# A lower bound for every wave function made of electron pairs in fixed orbitals: one C–C π bond and two C–N σ bonds of the molecule CN1C=C1

The molecule C₃H₅N (SMILES CN1C=C1, with its heavy atoms numbered from the left). Bond lengths in Å: N–C3, N–C4 1.48; C3–C4 1.29. We keep 6 electrons in 6 localized RHF/6-31G* orbitals, and freeze the other 24. Filled in the mean field: 1 = σ(N–C3), 2 = σ(N–C4), 3 = π(C3–C4). Empty: 4 = π*(C3–C4), 5 = σ*(N–C3), 6 = σ*(N–C4). Only h_pp and the Coulomb and exchange integrals are kept, as no others matter below.

H = Σ h_pq E_pq + ½ Σ (pq|rs) (E_pq E_rs − δ_qr E_ps), where E_pq = a†_p↑ a_q↑ + a†_p↓ a_q↓. It is defined by these rounded integrals, in units of 10 millihartree, with h_pq = h_qp and (pq|rs) = (qp|rs) = (rs|pq). Any others are zero.
h11 = −312, h22 = −312, h33 = −243, h44 = −214, h55 = −228, h66 = −228
(11|11) = 69, (11|22) = 48, (11|33) = 39, (11|44) = 40, (11|55) = 63, (11|66) = 47, (22|22) = 69, (22|33) = 39, (22|44) = 40, (22|55) = 47, (22|66) = 63, (33|33) = 47, (33|44) = 48, (33|55) = 41, (33|66) = 41, (44|44) = 51, (44|55) = 42, (44|66) = 42, (55|55) = 64, (55|66) = 47, (66|66) = 64
(12|12) = 3, (13|13) = 1, (14|14) = 1, (15|15) = 16, (16|16) = 2, (23|23) = 1, (24|24) = 1, (25|25) = 2, (26|26) = 16, (34|34) = 14, (35|35) = 1, (36|36) = 1, (45|45) = 2, (46|46) = 2, (56|56) = 2

Proved bounds are rounded outwards, the gaps between them come from the printed numbers, and a number after “at most” is rounded up. Means, estimates and other approximate numbers below are rounded one at a time, so a list of them can miss its exact total in the last digit, and one that shows as zero may just be small.

Let E be the lowest energy of 6 electrons among states in which each of these orbitals is either empty or doubly occupied (seniority zero). They include perfect pairing, the antisymmetrized geminal power and pair coupled cluster in these orbitals, so a lower bound on E limits the expectation value of H in any of those wave functions.

## Pairs as hard-core bosons

Let b_p = a_p↓ a_p↑ and N_p = b_p†b_p, which is 0 or 1. The b of different orbitals commute, and b_p b_p† = 1 − N_p. On these states
H = Σ_p (2 h_pp + (pp|pp)) N_p + Σ_{p<q} (4 (pp|qq) − 2 K_pq) N_p N_q + Σ_{p<q} K_pq (b_p†b_q + b_q†b_p),
with K_pq = (pq|pq). Count departures from the mean-field state Φ by x_i = 1 − N_i for its filled orbitals and x_a = N_a for its empty ones. Then the first two sums are
D = −1055 + 215 x1 + 215 x2 + 131 x3 + 103 x4 + 174 x5 + 174 x6 + 186 x1x2 + 154 x1x3 − 158 x1x4 − 220 x1x5 − 184 x1x6 + 154 x2x3 − 158 x2x4 − 184 x2x5 − 220 x2x6 − 164 x3x4 − 162 x3x5 − 162 x3x6 + 164 x4x5 + 164 x4x6 + 184 x5x6

## A trial state

Moving a pair from i to a raises D by some Δ. If that were the only excitation, it would have the amplitude −t, with t = K/(Δ/2 + √(Δ²/4 + K²)), and would lower the energy by K t. These are the main ones.

| i → a | K | Δ | t | K t |
| --- | --- | --- | --- | --- |
| 1 → 4 | 1 | 160 | 0.006 | 0.01 |
| 1 → 5 | 16 | 169 | 0.094 | 1.50 |
| 1 → 6 | 2 | 205 | 0.010 | 0.02 |
| 2 → 4 | 1 | 160 | 0.006 | 0.01 |
| 2 → 5 | 2 | 205 | 0.010 | 0.02 |
| 2 → 6 | 16 | 169 | 0.094 | 1.50 |
| 3 → 4 | 14 | 70 | 0.193 | 2.70 |
| 3 → 5 | 1 | 143 | 0.007 | 0.01 |
| 3 → 6 | 1 | 143 | 0.007 | 0.01 |

Tuning the amplitudes numerically for the lowest energy gives
ψ = exp(−0.09 b5†b1 − 0.01 b6†b1 − 0.01 b5†b2 − 0.09 b6†b2 − 0.19 b4†b3) Φ.
Summing exactly over its 12 configurations gives ⟨x⟩ ≈ (0.008, 0.008, 0.035, 0.035, 0.008, 0.008). D has the mean −1049.805 and the hops −10.909, both rounded up, so E ≤ −1060.71.

## A nearly linear bound on D

The squares will need a positive multiple of each x, so first get rid of most of D's products. They are large, but they are nearly those of the square of the total charge. With y_i = −x_i and y_a = x_a, the sum Σ y is zero, so we may subtract (Σ λ_p y_p)(Σ y). That takes λ_p + λ_q from the coefficient of each y_p y_q, and λ_p from that of x_p, as x² = x. If every y_p y_q had the same coefficient, taking each λ to be half of it would remove them all. In general we tune the λ numerically for the best final bound, together with the bounds on the products that remain. That tuning allows the square of any combination of the b, or of the b†, and not only the simpler squares in the next section. Tuning the λ, with general squares and nothing rounded, reaches a lower bound of about −1060.83 (computed, not proved). With
λ = (89, 89, 67, 69, 95, 95),
D = −1055 + 126 x1 + 126 x2 + 64 x3 + 34 x4 + 79 x5 + 79 x6 + 8 x1x2 − 2 x1x3 − 36 x1x5 − 2 x2x3 − 36 x2x6 − 28 x3x4 − 6 x5x6
Drop the positive products. Bound each negative one by its own x, using x_p (1 − x_q) ≥ 0:
−2 x1x3 ≥ −2 x1, −36 x1x5 ≥ −18 x1 − 18 x5, −2 x2x3 ≥ −2 x2, −36 x2x6 ≥ −18 x2 − 18 x6, −28 x3x4 ≥ −14 x3 − 14 x4, −6 x5x6 ≥ −3 x5 − 3 x6
That leaves
D ≥ −1055 + 106 x1 + 106 x2 + 50 x3 + 20 x4 + 58 x5 + 58 x6

## Squares that vanish to first order

To first order in its amplitudes, a state like ψ is annihilated by B_i = b_i† + Σ_a t_ia b_a† and by B_a = b_a + Σ_i t_ia b_i. Subtract Σ z_p B_p†B_p from H. That removes the hop between i and a exactly if t_ia = K_ia/(z_i + z_a). The squares of the B also contain z_p x_p + r_p (1 − x_p), where r_p = Σ_q z_q t_pq², which we round up, and the r are what lowers the bound. A hop c between two filled or two empty orbitals becomes a square when |c| (x_p + x_q) is added, so that is taken from the x too. The z should be as large as all this allows. Subtracting μ Σ y trades the filled orbitals' coefficients against the empty ones'. The numerically tuned value μ = −16 leaves room for
z = (87, 87, 33.7, 33.7, 71.2, 71.2)
B1 = b1† + (1/120.7) b4† + (16/158.2) b5† + (2/158.2) b6†
B2 = b2† + (1/120.7) b4† + (2/158.2) b5† + (16/158.2) b6†
B3 = b3† + (14/67.4) b4† + (1/104.9) b5† + (1/104.9) b6†
B4 = b4 + (1/120.7) b1 + (1/120.7) b2 + (14/67.4) b3
B5 = b5 + (16/158.2) b1 + (2/158.2) b2 + (1/104.9) b3
B6 = b6 + (2/158.2) b1 + (16/158.2) b2 + (1/104.9) b3

The squares' cross terms also change the hops between two filled or two empty orbitals, to c = K_pq − Σ_s z_s t_ps t_qs. The table below adds up their unrounded sizes for each orbital, and rounds up. The c are about
2.82 for 1–2, 0.86 for 1–3, 0.86 for 2–3, 1.85 for 4–5, 1.85 for 4–6, 1.77 for 5–6

| orbital | coefficient of x, with μ | z | r | sizes of its leftover hops | what is left |
| --- | --- | --- | --- | --- | --- |
| 1 | 90 | 87 | 0.742 | 3.69 | 0.052 |
| 2 | 90 | 87 | 0.742 | 3.69 | 0.052 |
| 3 | 34 | 33.7 | 1.467 | 1.73 | 0.037 |
| 4 | 36 | 33.7 | 1.466 | 3.71 | 0.056 |
| 5 | 74 | 71.2 | 0.907 | 3.63 | 0.077 |
| 6 | 74 | 71.2 | 0.907 | 3.63 | 0.077 |

No leftover is negative. Hence E ≥ −1055 − 0.742 − 0.742 − 1.467 − 1.466 − 0.907 − 0.907 = −1061.231.

The lower bound is at most 0.53 below the upper bound. Evaluating each nonnegative part in ψ shows where that slack lies.

| part | slack |
| --- | --- |
| the squares for the filled orbitals | 0.05 |
| the squares for the empty orbitals | 0.05 |
| the squares for the leftover hops | 0.32 |
| the products that were dropped or bounded | 0.09 |
| the leftover terms in x, and rounding | 0.01 |
| rounding of the total and of the rows above | 0.01 |

## Putting the other hops to work

A hop K between two filled or two empty orbitals was paid for by the plain square of b_p + b_q or its adjoint, which doesn't vanish on ψ. Use the square of B_p + B_q instead. It pays for part of the main hops as well, and should win back up to about K Σ_s (t_ps + t_qs)².

| hop | K | estimated gain |
| --- | --- | --- |
| 1–2 | 3 | 0.08 |
| 1–3 | 1 | 0.06 |
| 2–3 | 1 | 0.06 |
| 4–5 | 2 | 0.12 |
| 4–6 | 2 | 0.12 |
| 5–6 | 2 | 0.05 |

Do this for 1–2, 1–3, 2–3, 4–5, 4–6 and 5–6. So subtract Σ Z_pq B_p†B_q, where the matrix Z has z on its diagonal and these K off it, and is positive definite. The amplitudes must now solve Σ_j Z_ij t_ja + Σ_b t_ib Z_ba = K_ia, and r_p = Σ t_pq Z_qs t_sp. With μ = −15, take
z = (91.4, 91.4, 36.1, 36.1, 73.5, 73.5)
B1 = b1† + 0.0046 b4† + 0.0967 b5† + 0.0091 b6†
B2 = b2† + 0.0046 b4† + 0.0091 b5† + 0.0967 b6†
B3 = b3† + 0.1935 b4† + 0.0045 b5† + 0.0045 b6†
B4 = b4 + 0.0046 b1 + 0.0046 b2 + 0.1935 b3
B5 = b5 + 0.0967 b1 + 0.0091 b2 + 0.0045 b3
B6 = b6 + 0.0091 b1 + 0.0967 b2 + 0.0045 b3

The squares' cross terms also change the hops between two filled or two empty orbitals, to c = K_pq − Z_pq − Σ t_ps Z_su t_uq. The table below adds up their unrounded sizes for each orbital, and rounds up. The c are about
−0.15 for 1–2, −0.11 for 1–3, −0.11 for 2–3, −0.10 for 4–5, −0.10 for 4–6, −0.19 for 5–6

| orbital | coefficient of x, with μ | z | r | sizes of its leftover hops | what is left |
| --- | --- | --- | --- | --- | --- |
| 1 | 91 | 91.4 | 0.7 | 0.27 | 0.03 |
| 2 | 91 | 91.4 | 0.7 | 0.27 | 0.03 |
| 3 | 35 | 36.1 | 1.362 | 0.22 | 0.042 |
| 4 | 35 | 36.1 | 1.36 | 0.2 | 0.06 |
| 5 | 73 | 73.5 | 0.87 | 0.29 | 0.08 |
| 6 | 73 | 73.5 | 0.87 | 0.29 | 0.08 |

No leftover is negative. Rounding the amplitudes leaves hops between filled and empty orbitals whose sizes add up to at most 0.038. Hence E ≥ −1055 − 0.7 − 0.7 − 1.362 − 1.36 − 0.87 − 0.87 − 0.038 = −1060.9.

The lower bound is at most 0.19 below the upper bound. Evaluating each nonnegative part in ψ shows where that slack lies.

| part | slack |
| --- | --- |
| the squares for the filled orbitals | 0.01 |
| the squares for the empty orbitals | 0.01 |
| the squares for the leftover hops | 0.02 |
| the products that were dropped or bounded | 0.09 |
| the leftover terms in x, and rounding | 0.05 |
| rounding of the total and of the rows above | 0.01 |

## Testing a natural-orbital functional

Piris's functional PNOF7 prescribes the means of x_p x_q and b_p†b_q directly, without a wave function. Pair the orbitals as 1–5, 2–6 and 3–4, and let φ_p = √(⟨x_p⟩(1 − ⟨x_p⟩)). The two orbitals of a pair are excited together, with ⟨b_i†b_a⟩ = −φ_i. Orbitals of different pairs are excited independently, and yet have ⟨b_p†b_q⟩ = −φ_p φ_q. With ⟨x⟩ = 0.011, 0.011 and 0.041 for the pairs, which is near its minimum, and 0 for any other orbital, its energy is about −1061.25. That is below the bound, so no paired state has these means, and some part of the proof must be negative for them.

| part | value for PNOF7 |
| --- | --- |
| the squares for the filled orbitals | −0.24 |
| the squares for the empty orbitals | −0.32 |
| the squares for the leftover hops | 0.05 |
| the products that were dropped or bounded | 0.11 |
| the leftover terms in x, and rounding | 0.05 |

## Result

So −1060.90 ≤ E ≤ −1060.71 is proved for this Hamiltonian. The window is 0.19 wide (about 1.9 millihartree), against the 5.71 by which the upper bound lies below the mean-field determinant. Diagonalizing in floating point gives E ≈ −1060.73, which isn't part of the proof.

# The same method for one C–C π bond and two C–N σ bonds of the molecule CN1C=C1 with its C1–N bond stretched to 2.30 Å

The molecule C₃H₅N (SMILES CN1C=C1, with its heavy atoms numbered from the left), with its C1–N bond stretched from 1.46 to 2.30 Å. Bond lengths in Å: N–C3, N–C4 1.48; C3–C4 1.29. We keep 6 electrons in 6 localized RHF/6-31G* orbitals, and freeze the other 24. Filled in the mean field: 1 = σ(N–C3), 2 = σ(N–C4), 3 = π(C3–C4). Empty: 4 = π*(C3–C4), 5 = σ*(N–C3), 6 = σ*(N–C4). Only h_pp and the Coulomb and exchange integrals are kept, as no others matter below.

H = Σ h_pq E_pq + ½ Σ (pq|rs) (E_pq E_rs − δ_qr E_ps), where E_pq = a†_p↑ a_q↑ + a†_p↓ a_q↓. It is defined by these rounded integrals, in units of 10 millihartree, with h_pq = h_qp and (pq|rs) = (qp|rs) = (rs|pq). Any others are zero.
h11 = −318, h22 = −318, h33 = −248, h44 = −216, h55 = −233, h66 = −233
(11|11) = 69, (11|22) = 49, (11|33) = 40, (11|44) = 40, (11|55) = 63, (11|66) = 48, (22|22) = 69, (22|33) = 40, (22|44) = 40, (22|55) = 48, (22|66) = 63, (33|33) = 46, (33|44) = 47, (33|55) = 41, (33|66) = 41, (44|44) = 50, (44|55) = 42, (44|66) = 42, (55|55) = 64, (55|66) = 47, (66|66) = 64
(12|12) = 3, (13|13) = 2, (14|14) = 1, (15|15) = 17, (16|16) = 2, (23|23) = 2, (24|24) = 1, (25|25) = 2, (26|26) = 17, (34|34) = 13, (35|35) = 1, (36|36) = 1, (45|45) = 2, (46|46) = 2, (56|56) = 2

Let E be the lowest energy of 6 electrons among states in which each of these orbitals is either empty or doubly occupied (seniority zero).

## Pairs as hard-core bosons

On these states
H = Σ_p (2 h_pp + (pp|pp)) N_p + Σ_{p<q} (4 (pp|qq) − 2 K_pq) N_p N_q + Σ_{p<q} K_pq (b_p†b_q + b_q†b_p),
with K_pq = (pq|pq). Count departures from the mean-field state Φ by x_i = 1 − N_i for its filled orbitals and x_a = N_a for its empty ones. Then the first two sums are
D = −1082 + 221 x1 + 221 x2 + 138 x3 + 96 x4 + 166 x5 + 166 x6 + 190 x1x2 + 156 x1x3 − 158 x1x4 − 218 x1x5 − 188 x1x6 + 156 x2x3 − 158 x2x4 − 188 x2x5 − 218 x2x6 − 162 x3x4 − 162 x3x5 − 162 x3x6 + 164 x4x5 + 164 x4x6 + 184 x5x6

## A trial state

| i → a | K | Δ | t | K t |
| --- | --- | --- | --- | --- |
| 1 → 4 | 1 | 159 | 0.006 | 0.01 |
| 1 → 5 | 17 | 169 | 0.0996 | 1.69 |
| 1 → 6 | 2 | 199 | 0.010 | 0.02 |
| 2 → 4 | 1 | 159 | 0.006 | 0.01 |
| 2 → 5 | 2 | 199 | 0.010 | 0.02 |
| 2 → 6 | 17 | 169 | 0.0996 | 1.69 |
| 3 → 4 | 13 | 72 | 0.175 | 2.28 |
| 3 → 5 | 1 | 142 | 0.007 | 0.01 |
| 3 → 6 | 1 | 142 | 0.007 | 0.01 |

Tuning the amplitudes numerically for the lowest energy gives
ψ = exp(−0.1 b5†b1 − 0.01 b6†b1 − 0.01 b5†b2 − 0.1 b6†b2 − 0.17 b4†b3) Φ.
Summing exactly over its 12 configurations gives ⟨x⟩ ≈ (0.010, 0.010, 0.028, 0.028, 0.010, 0.010). D has the mean −1076.59 and the hops −11.08, both rounded up, so E ≤ −1087.67.

## A nearly linear bound on D

With y_i = −x_i and y_a = x_a, the sum Σ y is zero, so we may subtract (Σ λ_p y_p)(Σ y). Tuning the λ, with general squares and nothing rounded, reaches a lower bound of about −1087.80 (computed, not proved). With
λ = (91, 91, 65, 67, 97, 97),
D = −1082 + 130 x1 + 130 x2 + 73 x3 + 29 x4 + 69 x5 + 69 x6 + 8 x1x2 − 30 x1x5 − 30 x2x6 − 30 x3x4 − 10 x5x6
Drop the positive products. Bound each negative one by its own x, using x_p (1 − x_q) ≥ 0:
−30 x1x5 ≥ −19 x1 − 11 x5, −30 x2x6 ≥ −19 x2 − 11 x6, −30 x3x4 ≥ −8 x3 − 22 x4, −10 x5x6 ≥ −5 x5 − 5 x6
That leaves
D ≥ −1082 + 111 x1 + 111 x2 + 65 x3 + 7 x4 + 53 x5 + 53 x6

## Squares that vanish to first order

Subtract Σ z_p B_p†B_p from H. That removes the hop between i and a exactly if t_ia = K_ia/(z_i + z_a). The numerically tuned value μ = −29 leaves room for
z = (78.2, 78.2, 33.5, 33.5, 79.2, 79.2)
B1 = b1† + (1/111.7) b4† + (17/157.4) b5† + (2/157.4) b6†
B2 = b2† + (1/111.7) b4† + (2/157.4) b5† + (17/157.4) b6†
B3 = b3† + (13/67) b4† + (1/112.7) b5† + (1/112.7) b6†
B4 = b4 + (1/111.7) b1 + (1/111.7) b2 + (13/67) b3
B5 = b5 + (17/157.4) b1 + (2/157.4) b2 + (1/112.7) b3
B6 = b6 + (2/157.4) b1 + (17/157.4) b2 + (1/112.7) b3

The squares' cross terms also change the hops between two filled or two empty orbitals, to c = K_pq − Σ_s z_s t_ps t_qs. The table below adds up their unrounded sizes for each orbital, and rounds up. The c are about
2.78 for 1–2, 1.86 for 1–3, 1.86 for 2–3, 1.86 for 4–5, 1.86 for 4–6, 1.78 for 5–6

| orbital | coefficient of x, with μ | z | r | sizes of its leftover hops | what is left |
| --- | --- | --- | --- | --- | --- |
| 1 | 82 | 78.2 | 0.94 | 4.64 | 0.1 |
| 2 | 82 | 78.2 | 0.94 | 4.64 | 0.1 |
| 3 | 36 | 33.5 | 1.274 | 3.72 | 0.054 |
| 4 | 36 | 33.5 | 1.274 | 3.72 | 0.054 |
| 5 | 82 | 79.2 | 0.928 | 3.65 | 0.078 |
| 6 | 82 | 79.2 | 0.928 | 3.65 | 0.078 |

No leftover is negative. Hence E ≥ −1082 − 0.94 − 0.94 − 1.274 − 1.274 − 0.928 − 0.928 = −1088.284.

The lower bound is at most 0.62 below the upper bound.

| part | slack |
| --- | --- |
| the squares for the filled orbitals | 0.05 |
| the squares for the empty orbitals | 0.05 |
| the squares for the leftover hops | 0.39 |
| the products that were dropped or bounded | 0.11 |
| the leftover terms in x, and rounding | 0.01 |
| rounding of the total and of the rows above | 0.01 |

## Putting the other hops to work

A hop K between two filled or two empty orbitals was paid for by the plain square of b_p + b_q or its adjoint, which doesn't vanish on ψ. Use the square of B_p + B_q instead.

| hop | K | estimated gain |
| --- | --- | --- |
| 1–2 | 3 | 0.09 |
| 1–3 | 2 | 0.11 |
| 2–3 | 2 | 0.11 |
| 4–5 | 2 | 0.11 |
| 4–6 | 2 | 0.11 |
| 5–6 | 2 | 0.06 |

Do this for 1–2, 1–3, 2–3, 4–5, 4–6 and 5–6. So subtract Σ Z_pq B_p†B_q, where the matrix Z has z on its diagonal and these K off it, and is positive definite. The amplitudes must now solve Σ_j Z_ij t_ja + Σ_b t_ib Z_ba = K_ia, and r_p = Σ t_pq Z_qs t_sp. With μ = −29, take
z = (82.5, 82.5, 36.9, 36.9, 82.5, 82.5)
B1 = b1† + 0.0035 b4† + 0.1027 b5† + 0.0089 b6†
B2 = b2† + 0.0035 b4† + 0.0089 b5† + 0.1027 b6†
B3 = b3† + 0.1758 b4† + 0.0035 b5† + 0.0035 b6†
B4 = b4 + 0.0035 b1 + 0.0035 b2 + 0.1758 b3
B5 = b5 + 0.1027 b1 + 0.0089 b2 + 0.0035 b3
B6 = b6 + 0.0089 b1 + 0.1027 b2 + 0.0035 b3

The squares' cross terms also change the hops between two filled or two empty orbitals, to c = K_pq − Z_pq − Σ t_ps Z_su t_uq. The table below adds up their unrounded sizes for each orbital, and rounds up. The c are about
−0.17 for 1–2, −0.09 for 1–3, −0.09 for 2–3, −0.10 for 4–5, −0.10 for 4–6, −0.18 for 5–6

| orbital | coefficient of x, with μ | z | r | sizes of its leftover hops | what is left |
| --- | --- | --- | --- | --- | --- |
| 1 | 82 | 82.5 | 0.883 | 0.27 | 0.113 |
| 2 | 82 | 82.5 | 0.883 | 0.27 | 0.113 |
| 3 | 36 | 36.9 | 1.148 | 0.19 | 0.058 |
| 4 | 36 | 36.9 | 1.148 | 0.2 | 0.048 |
| 5 | 82 | 82.5 | 0.885 | 0.29 | 0.095 |
| 6 | 82 | 82.5 | 0.885 | 0.29 | 0.095 |

No leftover is negative. Rounding the amplitudes leaves hops between filled and empty orbitals whose sizes add up to at most 0.026. Hence E ≥ −1082 − 0.883 − 0.883 − 1.148 − 1.148 − 0.885 − 0.885 − 0.026 = −1087.858.

The lower bound is at most 0.19 below the upper bound.

| part | slack |
| --- | --- |
| the squares for the filled orbitals | 0.01 |
| the squares for the empty orbitals | 0.01 |
| the squares for the leftover hops | 0.02 |
| the products that were dropped or bounded | 0.11 |
| the leftover terms in x, and rounding | 0.04 |

## Testing a natural-orbital functional

Piris's functional PNOF7 prescribes the means of x_p x_q and b_p†b_q directly, without a wave function. Pair the orbitals as 1–5, 2–6 and 3–4, and let φ_p = √(⟨x_p⟩(1 − ⟨x_p⟩)). With ⟨x⟩ = 0.012, 0.012 and 0.035 for the pairs, which is near its minimum, and 0 for any other orbital, its energy is about −1088.30. That is below the bound, so no paired state has these means, and some part of the proof must be negative for them.

| part | value for PNOF7 |
| --- | --- |
| the squares for the filled orbitals | −0.34 |
| the squares for the empty orbitals | −0.31 |
| the squares for the leftover hops | 0.05 |
| the products that were dropped or bounded | 0.12 |
| the leftover terms in x, and rounding | 0.04 |

## Result

So, rounding outwards, −1087.86 ≤ E ≤ −1087.67 is proved for this Hamiltonian. The window is 0.19 wide (about 1.9 millihartree), against the 5.67 by which the upper bound lies below the mean-field determinant. Diagonalizing in floating point gives E ≈ −1087.69, which isn't part of the proof.

# The same method for 6 electrons in 6 orbitals of the molecule CN1C=C1 with its C1–N bond stretched to 3.30 Å

The molecule C₃H₅N (SMILES CN1C=C1, with its heavy atoms numbered from the left), with its C1–N bond stretched from 1.46 to 3.30 Å. Bond lengths in Å: N–C3, N–C4 1.48; C3–C4 1.29. We keep 6 electrons in 6 localized RHF/6-31G* orbitals, and freeze the other 24. Filled in the mean field: 1 = σ(N–C3), 2 = σ(N–C4), 3 = π(N–C3–C4). Empty: 4 = π*(C3–C4), 5 = σ*(N–C3), 6 = σ*(N–C4). Only h_pp and the Coulomb and exchange integrals are kept, as no others matter below.

H = Σ h_pq E_pq + ½ Σ (pq|rs) (E_pq E_rs − δ_qr E_ps), where E_pq = a†_p↑ a_q↑ + a†_p↓ a_q↓. It is defined by these rounded integrals, in units of 10 millihartree, with h_pq = h_qp and (pq|rs) = (qp|rs) = (rs|pq). Any others are zero.
h11 = −327, h22 = −327, h33 = −266, h44 = −219, h55 = −242, h66 = −242
(11|11) = 69, (11|22) = 49, (11|33) = 43, (11|44) = 40, (11|55) = 64, (11|66) = 48, (22|22) = 69, (22|33) = 43, (22|44) = 40, (22|55) = 48, (22|66) = 64, (33|33) = 45, (33|44) = 45, (33|55) = 44, (33|66) = 44, (44|44) = 50, (44|55) = 42, (44|66) = 42, (55|55) = 64, (55|66) = 47, (66|66) = 64
(12|12) = 3, (13|13) = 3, (14|14) = 1, (15|15) = 17, (16|16) = 2, (23|23) = 3, (24|24) = 1, (25|25) = 2, (26|26) = 17, (34|34) = 11, (35|35) = 2, (36|36) = 2, (45|45) = 2, (46|46) = 2, (56|56) = 2

Let E be the lowest energy of 6 electrons among states in which each of these orbitals is either empty or doubly occupied (seniority zero).

## Pairs as hard-core bosons

On these states
H = Σ_p (2 h_pp + (pp|pp)) N_p + Σ_{p<q} (4 (pp|qq) − 2 K_pq) N_p N_q + Σ_{p<q} K_pq (b_p†b_q + b_q†b_p),
with K_pq = (pq|pq). Count departures from the mean-field state Φ by x_i = 1 − N_i for its filled orbitals and x_a = N_a for its empty ones. Then the first two sums are
D = −1135 + 229 x1 + 229 x2 + 155 x3 + 86 x4 + 162 x5 + 162 x6 + 190 x1x2 + 166 x1x3 − 158 x1x4 − 222 x1x5 − 188 x1x6 + 166 x2x3 − 158 x2x4 − 188 x2x5 − 222 x2x6 − 158 x3x4 − 172 x3x5 − 172 x3x6 + 164 x4x5 + 164 x4x6 + 184 x5x6

## A trial state

| i → a | K | Δ | t | K t |
| --- | --- | --- | --- | --- |
| 1 → 4 | 1 | 157 | 0.006 | 0.01 |
| 1 → 5 | 17 | 169 | 0.0996 | 1.69 |
| 1 → 6 | 2 | 203 | 0.010 | 0.02 |
| 2 → 4 | 1 | 157 | 0.006 | 0.01 |
| 2 → 5 | 2 | 203 | 0.010 | 0.02 |
| 2 → 6 | 17 | 169 | 0.0996 | 1.69 |
| 3 → 4 | 11 | 83 | 0.130 | 1.43 |
| 3 → 5 | 2 | 145 | 0.014 | 0.03 |
| 3 → 6 | 2 | 145 | 0.014 | 0.03 |

Tuning the amplitudes numerically for the lowest energy gives
ψ = exp(−0.1 b5†b1 − 0.01 b6†b1 − 0.01 b5†b2 − 0.1 b6†b2 − 0.13 b4†b3 − 0.01 b5†b3 − 0.01 b6†b3) Φ.
Summing exactly over its 16 configurations gives ⟨x⟩ ≈ (0.010, 0.010, 0.017, 0.017, 0.010, 0.010). D has the mean −1130.206 and the hops −9.658, both rounded up, so E ≤ −1139.86.

## A nearly linear bound on D

With y_i = −x_i and y_a = x_a, the sum Σ y is zero, so we may subtract (Σ λ_p y_p)(Σ y). Tuning the λ, with general squares and nothing rounded, reaches a lower bound of about −1139.98 (computed, not proved). With
λ = (91, 91, 75, 67, 97, 97),
D = −1135 + 138 x1 + 138 x2 + 80 x3 + 19 x4 + 65 x5 + 65 x6 + 8 x1x2 − 34 x1x5 − 34 x2x6 − 16 x3x4 − 10 x5x6
Drop the positive products. Bound each negative one by its own x, using x_p (1 − x_q) ≥ 0:
−34 x1x5 ≥ −34 x1, −34 x2x6 ≥ −34 x2, −16 x3x4 ≥ −16 x4, −10 x5x6 ≥ −5 x5 − 5 x6
That leaves
D ≥ −1135 + 104 x1 + 104 x2 + 80 x3 + 3 x4 + 60 x5 + 60 x6

## Squares that vanish to first order

Subtract Σ z_p B_p†B_p from H. That removes the hop between i and a exactly if t_ia = K_ia/(z_i + z_a). The numerically tuned value μ = −38 leaves room for
z = (61.6, 61.6, 37.2, 38, 95, 95)
B1 = b1† + (1/99.6) b4† + (17/156.6) b5† + (2/156.6) b6†
B2 = b2† + (1/99.6) b4† + (2/156.6) b5† + (17/156.6) b6†
B3 = b3† + (11/75.2) b4† + (2/132.2) b5† + (2/132.2) b6†
B4 = b4 + (1/99.6) b1 + (1/99.6) b2 + (11/75.2) b3
B5 = b5 + (17/156.6) b1 + (2/156.6) b2 + (2/132.2) b3
B6 = b6 + (2/156.6) b1 + (17/156.6) b2 + (2/132.2) b3

The squares' cross terms also change the hops between two filled or two empty orbitals, to c = K_pq − Σ_s z_s t_ps t_qs. The table below adds up their unrounded sizes for each orbital, and rounds up. The c are about
2.73 for 1–2, 2.77 for 1–3, 2.77 for 2–3, 1.84 for 4–5, 1.84 for 4–6, 1.82 for 5–6

| orbital | coefficient of x, with μ | z | r | sizes of its leftover hops | what is left |
| --- | --- | --- | --- | --- | --- |
| 1 | 66 | 61.6 | 1.139 | 5.51 | 0.029 |
| 2 | 66 | 61.6 | 1.139 | 5.51 | 0.029 |
| 3 | 42 | 37.2 | 0.857 | 5.54 | 0.117 |
| 4 | 41 | 38 | 0.809 | 3.69 | 0.119 |
| 5 | 98 | 95 | 0.745 | 3.67 | 0.075 |
| 6 | 98 | 95 | 0.745 | 3.67 | 0.075 |

No leftover is negative. Hence E ≥ −1135 − 1.139 − 1.139 − 0.857 − 0.809 − 0.745 − 0.745 = −1140.434.

The lower bound is at most 0.58 below the upper bound.

| part | slack |
| --- | --- |
| the squares for the filled orbitals | 0.04 |
| the squares for the empty orbitals | 0.04 |
| the squares for the leftover hops | 0.38 |
| the products that were dropped or bounded | 0.11 |
| the leftover terms in x, and rounding | 0.01 |

## Putting the other hops to work

A hop K between two filled or two empty orbitals was paid for by the plain square of b_p + b_q or its adjoint, which doesn't vanish on ψ. Use the square of B_p + B_q instead.

| hop | K | estimated gain |
| --- | --- | --- |
| 1–2 | 3 | 0.09 |
| 1–3 | 3 | 0.12 |
| 2–3 | 3 | 0.12 |
| 4–5 | 2 | 0.08 |
| 4–6 | 2 | 0.08 |
| 5–6 | 2 | 0.06 |

Do this for 1–2, 1–3, 2–3, 4–5, 4–6 and 5–6. So subtract Σ Z_pq B_p†B_q, where the matrix Z has z on its diagonal and these K off it, and is positive definite. The amplitudes must now solve Σ_j Z_ij t_ja + Σ_b t_ib Z_ba = K_ia, and r_p = Σ t_pq Z_qs t_sp. With μ = −39, take
z = (65.6, 65.6, 41.4, 42.4, 99.3, 99.3)
B1 = b1† + 0.0035 b4† + 0.1026 b5† + 0.0088 b6†
B2 = b2† + 0.0035 b4† + 0.0088 b5† + 0.1026 b6†
B3 = b3† + 0.1305 b4† + 0.0098 b5† + 0.0098 b6†
B4 = b4 + 0.0035 b1 + 0.0035 b2 + 0.1305 b3
B5 = b5 + 0.1026 b1 + 0.0088 b2 + 0.0098 b3
B6 = b6 + 0.0088 b1 + 0.1026 b2 + 0.0098 b3

The squares' cross terms also change the hops between two filled or two empty orbitals, to c = K_pq − Z_pq − Σ t_ps Z_su t_uq. The table below adds up their unrounded sizes for each orbital, and rounds up. The c are about
−0.20 for 1–2, −0.16 for 1–3, −0.16 for 2–3, −0.12 for 4–5, −0.12 for 4–6, −0.16 for 5–6

| orbital | coefficient of x, with μ | z | r | sizes of its leftover hops | what is left |
| --- | --- | --- | --- | --- | --- |
| 1 | 65 | 65.6 | 1.059 | 0.37 | 0.089 |
| 2 | 65 | 65.6 | 1.059 | 0.37 | 0.089 |
| 3 | 41 | 41.4 | 0.752 | 0.32 | 0.032 |
| 4 | 42 | 42.4 | 0.713 | 0.25 | 0.063 |
| 5 | 99 | 99.3 | 0.712 | 0.29 | 0.122 |
| 6 | 99 | 99.3 | 0.712 | 0.29 | 0.122 |

No leftover is negative. Rounding the amplitudes leaves hops between filled and empty orbitals whose sizes add up to at most 0.025. Hence E ≥ −1135 − 1.059 − 1.059 − 0.752 − 0.713 − 0.712 − 0.712 − 0.025 = −1140.032.

The lower bound is at most 0.18 below the upper bound.

| part | slack |
| --- | --- |
| the squares for the filled orbitals | 0.00 |
| the squares for the empty orbitals | 0.00 |
| the squares for the leftover hops | 0.02 |
| the products that were dropped or bounded | 0.11 |
| the leftover terms in x, and rounding | 0.03 |
| rounding of the total and of the rows above | 0.02 |

## Testing a natural-orbital functional

Piris's functional PNOF7 prescribes the means of x_p x_q and b_p†b_q directly, without a wave function. Pair the orbitals as 1–5, 2–6 and 3–4, and let φ_p = √(⟨x_p⟩(1 − ⟨x_p⟩)). With ⟨x⟩ = 0.012, 0.012 and 0.022 for the pairs, which is near its minimum, and 0 for any other orbital, its energy is about −1140.47. That is below the bound, so no paired state has these means, and some part of the proof must be negative for them.

| part | value for PNOF7 |
| --- | --- |
| the squares for the filled orbitals | −0.36 |
| the squares for the empty orbitals | −0.29 |
| the squares for the leftover hops | 0.05 |
| the products that were dropped or bounded | 0.12 |
| the leftover terms in x, and rounding | 0.03 |
| rounding of the total and of the rows above | 0.01 |

## Result

So, rounding outwards, −1140.04 ≤ E ≤ −1139.86 is proved for this Hamiltonian. The window is 0.18 wide (about 1.8 millihartree), against the 4.86 by which the upper bound lies below the mean-field determinant. Diagonalizing in floating point gives E ≈ −1139.87, which isn't part of the proof.